Seven quantum particles joined as a network of 9 bonds: bounds from springs

Seven distinguishable particles of mass 1 move in the three-dimensional continuum at zero total momentum. They are bonded along 12, 13, 14, 15, 17, 24, 26, 34, 36, and H = Σpᵢ²/2mᵢ + Σ_bonds v(r), with ħ = 1. Bound the ground-state energy E for v = √r and v = r.

Bounds are rounded outwards (lower ones down, upper ones up), and the constants in their formulas in the safe direction. Percentages come from the printed numbers.

If the kinetic energy is at least Σap², with each p conjugate to its bond, then E is at least the sum of the lowest levels e(a) of ap² + v. The naive split divides each particle's 1/2m equally among its bonds. Any springs kr²/2 on the bonds give a split that wastes nothing: if their ground state has ⟨r²⟩ = (3/2)D on a bond, then a = kD²/2 and p = Σₗ⟨rₗ·r⟩pₗ/⟨r²⟩ (optimized Hall–Post). In the tables D, a and e are rounded down in turn, and sums count each bond of a row. For k = 1 the normal modes' z = ω² solve (z − 1)(z − 3)(z⁴ − 14z³ + 65z² − 112z + 56) = 0, and are 0.839, 1, 2.31, 3, 4.69, 6.16, so Σω = ΣD ≈ 9.82.
bonds | naive a | D | a
12, 13 | 1/10 + 1/6 = 4/15 | 0.98244 | 0.48259
14 | 1/10 + 1/6 = 4/15 | 0.95614 | 0.45710
15, 17 | 1/10 + 1/2 = 3/5 | 1.28734 | 0.82862
24, 34 | 1/6 + 1/6 = 1/3 | 1.02912 | 0.52954
26, 36 | 1/6 + 1/4 = 5/12 | 1.13081 | 0.63936

For v = √r, scaling gives e(a) ≥ 1.83339 a^(1/5). The best springs obey k ∝ 1/D^(3/4), solved by iteration (0.05 s) and rounded.
bond | naive e | e at k = 1 | tuned k | D | a | e
12 (×2) | 1.407 | 1.58478 | 0.97 | 1.01289 | 0.49758 | 1.59451
14 | 1.407 | 1.56767 | 1 | 0.97472 | 0.47503 | 1.57978
15 (×2) | 1.655 | 1.76573 | 0.72 | 1.50284 | 0.81307 | 1.75905
24 (×2) | 1.471 | 1.61448 | 0.94 | 1.06020 | 0.52829 | 1.61372
26 (×2) | 1.538 | 1.67650 | 0.85 | 1.21305 | 0.62538 | 1.66910
Summing over bonds gives E ≥ 13.549 (naive), 14.85065 (k = 1) and 14.85254 (tuned k). Parabolas α + 0.209 kr²/2 that touch v lie above it, so envelope theory gives Σα + (3/2)Σω ≤ 9.434 + 13.739 × √0.209, and E ≤ 15.715. A Gaussian with variances sD has ⟨H⟩ ≤ 3.4348/s + 11.523 s^(1/4), so E ≤ 14.920 at s = 1.15. Write it as exp(−ρ²/4s). Any function of this hyperradius ρ sees at most −0.76329∇² + 5.6535 √ρ in 18 dimensions, the operator that reproduces those terms, so E ≤ 14.906.
Thus 14.85254 ≤ E ≤ 14.906. Relative to the best upper bound, the three splits fall short by 9.1%, 0.37% and 0.36%, and the envelope misses by 5.4%. Tuning the springs closes 3% of the gap left at k = 1.

For v = r, scaling gives e(a) ≥ 2.3381 a^(1/3). The best springs obey k ∝ 1/√D, solved by iteration (0.07 s) and rounded.
bond | naive e | e at k = 1 | tuned k | D | a | e
12 (×2) | 1.504 | 1.83395 | 0.98 | 1.00118 | 0.49115 | 1.84473
14 | 1.504 | 1.80108 | 1 | 0.96780 | 0.46831 | 1.81568
15 (×2) | 1.972 | 2.19608 | 0.83 | 1.40565 | 0.81997 | 2.18841
24 (×2) | 1.621 | 1.89160 | 0.96 | 1.04892 | 0.52811 | 1.88989
26 (×2) | 1.746 | 2.01424 | 0.91 | 1.17826 | 0.63167 | 2.00613
Summing over bonds gives E ≥ 15.190 (naive), 17.67282 (k = 1) and 17.67400 (tuned k). Parabolas α + 0.78 kr²/2 that touch v lie above it, so envelope theory gives Σα + (3/2)Σω ≤ 6.239 + 14.133 × √0.78, and E ≤ 18.721. A Gaussian with variances sD has ⟨H⟩ ≤ 3.53322/s + 15.2803 √s, so E ≤ 17.725 at s = 0.598. Functions of its hyperradius see at most −0.785160∇² + 3.65195 ρ in 18 dimensions, so E ≤ 17.714.
Thus 17.67400 ≤ E ≤ 17.714. Relative to the best upper bound, the three splits fall short by 14%, 0.23% and 0.23%, and the envelope misses by 5.7%. Tuning the springs closes 3% of the gap left at k = 1.